³¹Si in Elliott's model with spin–orbit coupling: Casimir bounds

³¹Si is modelled as six protons and nine neutrons in the sd shell, a finite basis of six oscillator orbitals, outside ¹⁶O. In MeV,
H = −0.05 Q·Q − 0.5 Σl·s,
where Q = Σ √(16π/5) r²Y₂ is Elliott's quadrupole operator within the shell (oscillator length 1), and Σl·s is the spin–orbit coupling. Bound the ground-state energy E.

Bounds are rounded outwards (lower ones down, upper ones up). Gaps come from the printed numbers.

E is at least the sum of the terms' separate minima, which group theory bounds. Q·Q = 4C − 3L(L + 1) ≤ 4C, with the SU(3) Casimir C = λ² + μ² + λμ + 3λ + 3μ. The orbital symmetry is a Young diagram of 15 boxes, with at most four columns (for the four spin–isospin states), the first two holding at least 9. Its greatest C comes from giving its rows to orbitals (n_z, n_x, n_y) in an extreme order, with λ = Σ(n_z − n_x) and μ = Σ(n_x − n_y). For [4 4 4 2 1],
4·(2,0,0) + 4·(1,1,0) + 4·(0,2,0) + 2·(1,0,1) + (0,1,1) = (14, 13, 3), so (λ, μ) = (1, 10) and C = 144.
Another order gives 4·(2,0,0) + 4·(1,1,0) + 4·(1,0,1) + 2·(0,2,0) + (0,1,1) = (16, 9, 5), so (λ, μ) = (7, 4) and C = 126.
The best eight of the 13 diagrams are:
diagram | quanta | (λ, μ) | C | −0.2 C
[4 4 4 2 1] | (14, 13, 3) | (1, 10) | 144 | −28.8
[4 4 3 3 1] | 4·(2,0,0) + 4·(1,1,0) + 3·(1,0,1) + 3·(0,2,0) + (0,1,1) = (15, 11, 4) | (4, 7) | 126 | −25.2
[4 4 3 2 2] | 4·(2,0,0) + 4·(1,1,0) + 3·(0,2,0) + 2·(1,0,1) + 2·(0,1,1) = (14, 12, 4) | (2, 8) | 114 | −22.8
[4 4 4 1 1 1] | 4·(2,0,0) + 4·(1,1,0) + 4·(1,0,1) + (0,2,0) + (0,1,1) + (0,0,2) = (16, 7, 7) | (9, 0) | 108 | −21.6
[4 4 3 2 1 1] | 4·(2,0,0) + 4·(1,1,0) + 3·(1,0,1) + 2·(0,2,0) + (0,1,1) + (0,0,2) = (15, 9, 6) | (6, 3) | 90 | −18
[4 3 3 3 2] | 4·(2,0,0) + 3·(1,1,0) + 3·(1,0,1) + 3·(0,2,0) + 2·(0,1,1) = (14, 11, 5) | (3, 6) | 90 | −18
[4 4 2 2 2 1] | 4·(2,0,0) + 4·(1,1,0) + 2·(1,0,1) + 2·(0,2,0) + 2·(0,1,1) + (0,0,2) = (14, 10, 6) | (4, 4) | 72 | −14.4
[4 3 3 3 1 1] | 4·(2,0,0) + 3·(1,1,0) + 3·(1,0,1) + 3·(0,2,0) + (0,1,1) + (0,0,2) = (14, 10, 6) | (4, 4) | 72 | −14.4

Next, l·s is 1 in d5/2, 0 in s1/2 and −3/2 in d3/2. Filling in that order with protons and with neutrons, Σl·s ≤ [6·1] + [6·1 + 2·0 + 1·(−3/2)] = 21/2. Together, E ≥ −28.8 − 0.5·(21/2) = −34.05 MeV.

The density-matrix conditions DQG (⟨O†O⟩ ≥ 0 for O quadratic in the nucleon operators) and T1, T2 (⟨O†O + OO†⟩ ≥ 0 for cubic O), averaged over isospin with ⟨T²⟩ ≥ 15/4, treat the terms together. The caps Q·Q ≤ 576 and Σl·s ≤ 21/2 can be added to them. Gaps to the best upper bound are shares of the quadrupole energy's cap, 28.8 MeV, and the relaxations' means are uncertified.
method | bound | gap | ⟨Q·Q⟩ | ⟨Σl·s⟩ | time
separate minima | ≥ −34.05 | 18% | – | – | –
DQG | ≥ −39.75 | 37% | 789.23 | 0.57 | 80 ms
DQG, caps | ≥ −31.67 | 9.3% | 576.00 | 5.74 | 90 ms
DQG, T1, T2 | ≥ −31.72 | 9.5% | 622.80 | 1.16 | 0.8 s
DQG, T1, T2, caps | ≥ −30.67 | 5.8% | 576.00 | 3.72 | 0.8 s
Hartree–Fock | ≤ −26.02 | – | 506.81 | 1.38 | 0.1 s
diagonalization | ≤ −28.99 | – | 565.66 | 1.43 | 3 s

The DQG optimum exceeds Q·Q's cap by 213.23. Adding one cap alone raises its bound to −31.67 for Q·Q, and the other changes nothing to these digits. With T1 and T2, the optimum exceeds Q·Q's cap by 46.8. Bounding only the mean of T² admits states of lower isospin, for which these caps needn't hold. In the best trial state, the terms fall short of their caps by 0.05·(576 − 565.66) ≈ 0.52 MeV (Q·Q) and 0.5·(10.5 − 1.43) ≈ 4.54 MeV (Σl·s). In all, −30.67 ≤ E ≤ −28.99 MeV, with the lower bound from the row for DQG, T1, T2 and caps, whose own certificate isn't printed. Since no other term can pass its cap, the ground state has ⟨Q·Q⟩ ≥ (28.99 − 0.5·(21/2))/0.05 ≥ 474.